Spectral gap of a quantum graph with 13 vertices and 18 wires

The wires are AC, AD, AJ, CE, CG, DF, EI, GH, HJ, HL, IM of length 1; AB, BD, BE, EG, FI, FK, GJ of length 2. The Hamiltonian is −d²/dx², with ψ continuous and outgoing slopes that add up to zero at each vertex, so λ₁ = 0. Bound the gap λ₂. Then enclose the next levels.

Bounds are rounded outwards (lower ones down, upper ones up). Percentages and ratios come from the printed bounds.

Cutting FK, HL or IM disconnects the graph, so rearrangement compares it only with an interval of the same length 25 (Nicaise): λ₂ ≥ π²/625 ≥ 0.0157.

From above, take ψ linear on each wire, with A = −1, B = 0, C = −2, D = 2, E = −1, F = 6, G = −4, H = −5, I = 3, J = −4, K = 10, L = −6, M = 3.

wire | ℓ | ∫ψ′² | ∫ψ | ∫ψ²
AB | 2 | 1/2 | −1 | 2/3
AC | 1 | 1 | −3/2 | 7/3
AD | 1 | 9 | 1/2 | 1
AJ | 1 | 9 | −5/2 | 7
BD | 2 | 2 | 2 | 8/3
BE | 2 | 1/2 | −1 | 2/3
CE | 1 | 1 | −3/2 | 7/3
CG | 1 | 4 | −3 | 28/3
DF | 1 | 16 | 4 | 52/3
EG | 2 | 9/2 | −5 | 14
EI | 1 | 16 | 1 | 7/3
FI | 2 | 9/2 | 9 | 42
FK | 2 | 8 | 16 | 392/3
GH | 1 | 1 | −9/2 | 61/3
GJ | 2 | 0 | −8 | 32
HJ | 1 | 1 | −9/2 | 61/3
HL | 1 | 1 | −11/2 | 91/3
IM | 1 | 0 | 3 | 9
all | 25 | 79 | −5/2 | 1033/3

With its mean removed, λ₂ ≤ 79/(1033/3 − (−5/2)²/25) = 948/4129 ≤ 0.2296.

On all such functions, ∫ψ′² − 0.21∫ψ² has the diagonal (3.15, 1.08, 2.79, 2.22, 2.58, 1.65, 2.58, 2.79, 2.22, 2.22, 0.36, 0.93, 0.93) and the off-diagonals −1.035 for ℓ = 1 and −0.57 for ℓ = 2. Of its pivots 3.15, 0.977, 2.41, 1.20, 1.33, 0.499, 0.083, −10.1, 17.6, 3.47, 0.152, 0.240, 0.251, one is negative, so these functions' gap exceeds 0.21. The rest of a general ψ vanishes at the vertices, adds its energy without a cross term, and costs at least π²/4. By Cauchy–Schwarz, 1/λ₂ ≤ 1/0.21 + 4/π², so λ₂ ≥ 0.1935. Dividing the wires into equal elements, the same two arguments give:

length | nodes | lower | upper | width/upper | time
1 | 20 | 0.2122 | 0.2170 | 2.2% | 1 ms
1/2 | 45 | 0.2129 | 0.2141 | 0.56% | 3 ms
1/4 | 95 | 0.21308 | 0.21338 | 0.14% | 5 ms
1/8 | 195 | 0.213125 | 0.213198 | 0.034% | 20 ms

On a wire of length ℓ, a solution of energy k² is fixed by its end values, which allows an exact count. The number of levels below k² is Σ⌊kℓ/π⌋ plus the number of negative Gaussian pivots of the vertex matrix with diagonal Σ cot kℓ and off-diagonals −1/sin kℓ.

Here every kℓ is below π, so only the pivots count.

k | pivots, A to M | count
0.46166 | 6.79, 2.04, 5.20, 2.44, 2.58, 0.674, −3.45, 7.49, 13.5, 6.34, 0.260, 0.286, 0.00077 | 1
0.46167 | 6.79, 2.04, 5.20, 2.44, 2.58, 0.673, −3.45, 7.49, 13.5, 6.34, 0.260, 0.286, −5.0×10⁻⁵ | 2

The count alone gives 0.2131299 ≤ λ₂ ≤ 0.2131392, and its lower bound is 14 times the first one.

The same count encloses the next levels, here beside Friedlander's lower bound (nπ/50)² and the levels ((n − 1)π/25)² of an interval, which are no bound in general.

n | Friedlander | interval | lower | upper
3 | 0.0355 | 0.0632 | 0.4206 | 0.4207
4 | 0.0631 | 0.142 | 0.4592 | 0.4593
5 | 0.0986 | 0.253 | 0.8941 | 0.8942
6 | 0.142 | 0.395 | 1.131 | 1.132
7 | 0.193 | 0.568 | 1.388 | 1.389
8 | 0.252 | 0.774 | 1.626 | 1.627
9 | 0.319 | 1.01 | 1.889 | 1.890
10 | 0.394 | 1.28 | 2.094 | 2.095
11 | 0.477 | 1.58 | 2.564 | 2.565
12 | 0.568 | 1.91 | 3.114 | 3.116